Bose–Hubbard model on the honeycomb lattice at filling 2

Each site of the infinite honeycomb lattice holds any number of bosons, n = b†b. A site has 3 neighbours.
H = −Σ_⟨ij⟩ K_ij + Σ u_i, with K_ij = b_i†b_j + h.c. and u = 20n(n − 1).
Bound e, the lowest energy per site at mean density ⟨n⟩ = 2.

Bounds and percentage ranges are rounded outwards (lower ends down, upper ends up). Gaps and other percentages come from the printed numbers.

Anderson's bound writes H as a sum of overlapping cluster Hamiltonians h, each at least its lowest level. A chemical potential handles the density: replacing u by v = u − 44n shifts e by −88. Each h conserves N = Σ n, so small N can be diagonalized (levels at or near the minimum are rounded down, to certified floors). For the tail of large N, h is bounded by a sum of one-site floors, since ±K_ij ≤ n_i + n_j.
A bond has h = −K₁₂ + (1/3)(v₁ + v₂). On |2, 2⟩, |3, 1⟩, |4, 0⟩ (symmetrized) it is [−32, −2√3, 0; −2√3, −56/3, −2; 0, −2, 64/3]. For N = 0…4 the lowest levels are 0, −15.667, −29.627, −32.771, −32.8505. For whole n the floor is (20/3)n² − (67/3)n ≥ 10n − 38 on each end, so h ≥ 10N − 76, which is at least −26 from N = 5 on. So e ≥ 88 + 3/2 × (−32.8505) ≥ 38.724.

For the star of bonds around a site, let h be 0.82u − 48.8n at the centre, plus the mean of 0.18u − 10.7n − 1.5K over its 3 neighbours. For N = 0…12 the lowest levels are 0, −48.817, −64.92, −68.699, −72.342, −75.833, −77.343, −78.598, −79.5763, −78.817, −77.692, −76.179, −73.154. For whole n the floor is 16.4n² − 66.7n ≥ 3n − 73.8 on the centre and 1.2n² − (79/15)n ≥ 3n − 14 on each of 3 tips, so h ≥ 3N − 115.8, which is at least −76.8 from N = 13 on. The stars add up to H with u replaced by u − 59.5n, so e ≥ 119 − 79.5763 ≥ 39.423.

Trial states bound e from above. The best Gutzwiller product of one-site states that was found has n = 2. On-site energy 40 and hopping 0 give e ≤ 40.000. Products of clusters of 2 sites, holding 1/3 of the bonds, give 39.852. Those of 4 sites, holding 1/2 of the bonds, give 39.776. A pair gas starts from n = 2 everywhere, with energy 40. Exciting a bond to (|3, 1⟩ + |1, 3⟩)/√2 costs Δ = 40, with matrix element τ = 2√3. Let ψ be the square root of a distribution that excites disjoint bonds with weight y² each, y = 0.084. As ψ ≥ 0 and no off-diagonal element of H is positive, other hops can be dropped, and a bond that is excited with probability w adds at most w(Δ − 2τ/y). The monomer–dimer recursion gives w ≥ 0.006816. With 3/2 bonds per site that adds at most −0.434, so e ≤ 39.566.

In the table, a cluster's bonds first have equal weights within a class, each with its share of its ends. Then each u, n and bond gets its own weight. The chemical potential is optimized for every entry. Sectors up to the listed N are certified one by one, on symmetric states, which hold the lowest level by Perron–Frobenius. A double star is a bond and every bond that touches it. Gaps from the reweighted bounds to 39.566 are relative to T = 0.843, the size of the retained hopping energy in the pair gas.
clusters | sites | N ≤ | states in the largest sector | e ≥ (equal) | e ≥ (reweighted) | gap | seconds
bonds | 2 | 24 | 13 | 38.724 | 38.724 | 100% | 0.06
stars | 4 | 12 | 102 | 39.307 | 39.423 | 17% | 0.2
double stars | 6 | 21 | 10010 | 39.361 | 39.488 | 9.3% | 4
hexagons | 6 | 17 | 2277 | 39.325 | 39.325 | 29% | 0.4

Once averaged over the lattice's symmetries, a state has the same ⟨n⟩, ⟨u⟩ and ⟨K⟩ throughout each class, and reweighting exploits that. The optimum of the equally weighted double stars has these uncertified averages:
part | averages | its best share of the class's u or K
α: 2 sites of degree 3 | ⟨n⟩ = 2.00, ⟨u⟩ = 40.84 | 0.92
β: 4 sites of degree 1 | ⟨n⟩ = 2.00, ⟨u⟩ = 40.39 | 0.08
1 bond α–α | ⟨K⟩ = 0.64 | 0.35
4 bonds α–β | ⟨K⟩ = 0.92 | 0.65
After reweighting, ⟨u⟩ = 40.59 on sites and ⟨K⟩ = 0.73 on bonds. Leaving the weights of n, of u or of the bonds unoptimized gives 39.398, 39.376 or 39.440. With all weights free, also making equivalent sites agree on every P(n) up to n = 5 adds nothing visible. At the reweighted optimum (39.488) the 6-site cluster has N = 12. Thus 39.488 ≤ e ≤ 39.566, and the Gutzwiller bound is too high by 51% to 61% of T.

With the hopping scaled by s, using reweighted stars:
s | e ≥ | Gutzwiller e ≤ | its largest |⟨b⟩|
1/4 | 39.970 | 40.000 | 0
1/2 | 39.872 | 40.000 | 0
3/4 | 39.694 | 40.000 | 0
5/4 | 39.050 | 40.000 | 0
3/2 | 38.570 | 39.934 | 0.52
2 | 37.295 | 39.078 | 0.89
As e is concave in s, the true hopping energy at s = 1 is at least (38.57 − 39.566)/0.5 = −1.992 and at most (39.566 − 39.872)/0.5 = −0.612.